A sum of squares for the Hubbard model on a bow tie

The operator cᵢσ removes an electron of spin σ, with nᵢσ = c†ᵢσcᵢσ and nᵢ = nᵢ↑ + nᵢ↓. Summing over both spins, over all sites and over the bonds 1–2, 1–3, 2–3, 3–4, 3–5, 4–5, H = −Σ t(c†ᵢσcⱼσ + h.c.) + Σ U nᵢ↑nᵢ↓. There are N particles. Enclose the lowest eigenvalue E₀ for
  t = 1 on 1–2, 4–5 and −2 elsewhere; U = 3; N = 4

Bounds are rounded outwards (lower ones down, upper ones up). Unless stated otherwise, percentages come from the rounded numbers as printed.

The aim is to write the energy as a constant plus squares A†A, whose means cannot be negative. H is unchanged by complex conjugation, ↑ ↔ ↓ and the site permutations (1 4 2 5) and (1 2). Average the ground state over the group that these generate, and write ≃ between operators that then have equal means. Then H ≃ −8c†₁↑c₂↑ + 32c†₁↑c₃↑ + 12n₁↑n₁↓ + 3n₃↑n₃↓. Take
  A₁ = 6c₁↑ + 2c₂↑ + 7c₃↑ + c₄↑ + 6c₅↑ + 2n₃↓c₃↑ − n₄↓c₄↑
    A₁†A₁ = 36n₁↑ + 4n₂↑ + 49n₃↑ + n₄↑ + 36n₅↑ + 32n₃↑n₃↓ − n₄↑n₄↓ + (12c†₁↑c₂↑ + 42c†₁↑c₃↑ + 6c†₁↑c₄↑ + 36c†₁↑c₅↑ + 14c†₂↑c₃↑ + 2c†₂↑c₄↑ + 12c†₂↑c₅↑ + 7c†₃↑c₄↑ + 42c†₃↑c₅↑ + 6c†₄↑c₅↑ + 12n₃↓c†₁↑c₃↑ + 4n₃↓c†₂↑c₃↑ + 2n₃↓c†₃↑c₄↑ + 12n₃↓c†₃↑c₅↑ − 6n₄↓c†₁↑c₄↑ − 2n₄↓c†₂↑c₄↑ − 7n₄↓c†₃↑c₄↑ − 6n₄↓c†₄↑c₅↑ − 2n₃↓n₄↓c†₃↑c₄↑ + h.c.) ≃ 77n₁↑ + 49n₃↑ + 36c†₁↑c₂↑ + 210c†₁↑c₃↑ + 112c†₁↑c₄↑ − n₁↑n₁↓ + 32n₃↑n₃↓ − 12n₁↑c†₁↓c₂↓ − 14n₁↑c†₁↓c₃↓ − 16n₁↑c†₁↓c₄↓ + 60n₃↑c†₁↓c₃↓ − 4n₁↑n₃↑c†₁↓c₃↓
  A₂ = 6c†₁↑ + 7c†₂↑ − 6c†₃↑ + c†₄↑ + c†₅↑ − 2n₂↓c†₂↑ + n₃↓c†₃↑
    A₂†A₂ = 123 − 36n₁↑ − 49n₂↑ − 24n₂↓ − 36n₃↑ − 11n₃↓ − n₄↑ − n₅↑ + 24n₂↑n₂↓ + 11n₃↑n₃↓ − (42c†₁↑c₂↑ − 36c†₁↑c₃↑ + 6c†₁↑c₄↑ + 6c†₁↑c₅↑ − 42c†₂↑c₃↑ + 7c†₂↑c₄↑ + 7c†₂↑c₅↑ − 6c†₃↑c₄↑ − 6c†₃↑c₅↑ + c†₄↑c₅↑ − 12n₂↓c†₁↑c₂↑ + 12n₂↓c†₂↑c₃↑ − 2n₂↓c†₂↑c₄↑ − 2n₂↓c†₂↑c₅↑ + 6n₃↓c†₁↑c₃↑ + 7n₃↓c†₂↑c₃↑ + n₃↓c†₃↑c₄↑ + n₃↓c†₃↑c₅↑ − 2n₂↓n₃↓c†₂↑c₃↑ + h.c.) ≃ 123 − 111n₁↑ − 47n₃↑ − 86c†₁↑c₂↑ + 180c†₁↑c₃↑ − 52c†₁↑c₄↑ + 24n₁↑n₁↓ + 11n₃↑n₃↓ + 24n₁↑c†₁↓c₂↓ − 24n₁↑c†₁↓c₃↓ + 8n₁↑c†₁↓c₄↓ − 30n₃↑c†₁↓c₃↓ + 4n₁↑n₃↑c†₁↓c₃↓
  A₃ = c†₁↓c₃↓ + 3n₁↑n₁↓
    A₃†A₃ = n₃↓ + 9n₁↑n₁↓ − n₁↓n₃↓ + (3n₁↑c†₁↓c₃↓ + h.c.) ≃ n₃↑ + 9n₁↑n₁↓ − n₁↑n₃↑ + 6n₁↑c†₁↓c₃↓
  A₄ = c†₄↑c₅↑ − 4n₄↑n₄↓
    A₄†A₄ = n₅↑ + 16n₄↑n₄↓ − n₄↑n₅↑ − (4n₄↓c†₄↑c₅↑ + h.c.) ≃ n₁↑ + 16n₁↑n₁↓ − n₁↑n₂↑ − 8n₁↑c†₁↓c₂↓
  (Σn − 4) ≃ −4 + 8n₁↑ + 2n₃↑, whose mean is 0
Let W = 2A₁†A₁ + 4A₂†A₂ + 20A₃†A₃ + 9A₄†A₄ + 35(Σn − 4), and compare it with the energy term by term:
operator | coefficient in W | in 36H
c†₁↑c₂↑ | 2·36 + 4·(−86) = −272 | −288
c†₁↑c₃↑ | 2·210 + 4·180 = 1140 | 1152
n₁↑n₁↓ | 2·(−1) + 4·24 + 20·9 + 9·16 = 418 | 432
n₃↑n₃↓ | 2·32 + 4·11 = 108 | 108
n₁↑ | 2·77 + 4·(−111) + 9 + 35·8 = −1 | 0
c†₁↑c₄↑ | 2·112 + 4·(−52) = 16 | 0
n₃↑c†₁↓c₃↓ | 2·60 + 4·(−30) = 0 | 0
n₁↑c†₁↓c₄↓ | 2·(−16) + 4·8 = 0 | 0
n₃↑ | 2·49 + 4·(−47) + 20 + 35·2 = 0 | 0
n₁↑c†₁↓c₃↓ | 2·(−14) + 4·(−24) + 20·6 = −4 | 0
n₁↑c†₁↓c₂↓ | 2·(−12) + 4·24 + 9·(−8) = 0 | 0
n₁↑n₃↑c†₁↓c₃↓ | 2·(−4) + 4·4 = 8 | 0
n₁↑n₃↑ | 20·(−1) = −20 | 0
n₁↑n₂↑ | 9·(−1) = −9 | 0
1 | 4·123 + 35·(−4) = 352 | 0
So 36H ≃ W − 352 + n₁↑ − 16c†₁↑c₂↑ + 12c†₁↑c₃↑ − 16c†₁↑c₄↑ + 14n₁↑n₁↓ + 9n₁↑n₂↑ + 20n₁↑n₃↑ + 4n₁↑c†₁↓c₃↓ − 8n₁↑n₃↑c†₁↓c₃↓. As ⟨W⟩ ≥ 0 and products of n's have means in [0, 1] and the other terms in [−½, ½], E₀ ≥ (−352 − 8 − 6 − 8 − 2 − 4)/36 = −95/9 ≥ −10.5556.

For an upper bound, fill the orthogonal orbitals (−1, −1, 0, 1, 1) and (−1, −1, 2, −1, −1) with both spins. Then γᵢⱼ = ⟨c†ᵢcⱼ⟩ for one spin is the sum of vᵢvⱼ/|v|² over the orbitals v, so γ₁₁ = γ₂₂ = γ₄₄ = γ₅₅ = γ₁₂ = γ₄₅ = 3/8, γ₃₃ = 1/2, γ₁₃ = γ₂₃ = γ₃₄ = γ₃₅ = −1/4. By Wick's theorem, ⟨nᵢnⱼ⟩ = γᵢᵢγⱼⱼ − γᵢⱼ², without the last term for opposite spins, so ⟨n₁↑n₁↓⟩ = ⟨n₂↑n₂↓⟩ = ⟨n₄↑n₄↓⟩ = ⟨n₅↑n₅↓⟩ = 9/64, ⟨n₃↑n₃↓⟩ = 1/4. This gives −8·(3/8) + 32·(−1/4) = −11 from the hopping and 12·(9/64) + 3·(1/4) = 39/16 from the interaction. So ⟨H⟩ = −137/16 = −8.5625.

Hence −10.5556 ≤ E₀ ≤ −8.5625, a gap of 18% of the energy that the trial state gains by hopping (11). Numerically (uncertified) E₀ ≈ −9.1545, so the lower bound has 70% of the slack. Of the unrounded lower bound's slack in the ground state, in shares rounded to add up, the squares in turn hold 5%, 11%, 24%, 12%, and the leftover terms 48%.